The saturation field of a spin-(1, ½) Heisenberg strip with two sites, one square and four pentagons per cell

Each cell n ∈ ℤ has spins aₙ and bₙ of lengths 1 and ½ (ħ = 1), and

H = H₀ − h Sᶻ_total, with H₀ = Σₙ [aₙ·aₙ₊₁ + aₙ·bₙ₊₁ + bₙ·aₙ₊₂ + bₙ·bₙ₊₂].

Bracket h_sat, the least h at which the polarized state is a ground state.

Upper bounds are rounded up.

The polarized state has ⟨H₀⟩ = 1 + 2 × 1/2 + 1/4 = 2.25 per cell. A magnon (one spin lowered by a step) of momentum k costs an eigenvalue of h + T, where the Hermitian matrix T has

T_aa = −3 + 2 cos k, T_bb = −3 + cos 2k, T_ab = 0.5√2 (e^(ik) + e^(−2ik)).

With u = cos k, det(h + T) = h² + 2u²h + 2uh − 7h − 6u² − 5u + 11. This is h(h − 3) at k = 0 and (h − 5)(h − 2) at k = π. Over all k, the largest root in h occurs at k ≈ 0.710π. Below it a magnon lowers the energy, so h_sat ≥ h₁ ≈ 5.205737.

For each spin let ν = s − Sᶻ and β = S⁺/√(2s). Then, summing the quadratic form over sites, H = const + β†(h + T)β + V, with

V = Σₙ [ν(aₙ)ν(aₙ₊₁) + ν(aₙ)ν(bₙ₊₁) + ν(bₙ)ν(aₙ₊₂) + ν(bₙ)ν(bₙ₊₂) + (h − 3) ν(aₙ)(ν(aₙ) − 1)/2].

Every part is nonnegative at h₁, so h_sat = h₁ exactly.

For comparison, H is the sum of the translates of

K = a₂·a₃ + a₂·b₃ + b₁·a₃ + b₁·b₃ − h[(1/2) (aᶻ₂ + aᶻ₃) + (1/3) (bᶻ₁ + bᶻ₂ + bᶻ₃)],

whose polarized state lies below all its states with 1, 2, 3 and 4 magnons beyond h ≈ 7.303, 5.816, 4.540 and 3.620 respectively (no larger number needs more than the highest of these), so h_sat ≤ 7.303. Adding to K the best terms that cancel between translates gives 5.20574.

With coupling g on bₙ·bₙ₊₂, the cluster a₁…b₃ confirms each h₁ as h_sat to 0.00001:

g | h₁ | reached at
−1 | 5.0334 | k ≈ 0.877π
0.25 | 5.0728 | k ≈ 0.819π
0.5 | 5.0944 | k ≈ 0.795π
1.5 | 5.6181 | k ≈ 0.599π
2 | 6.3769 | k ≈ 0.548π
3 | 8.2101 | k ≈ 0.518π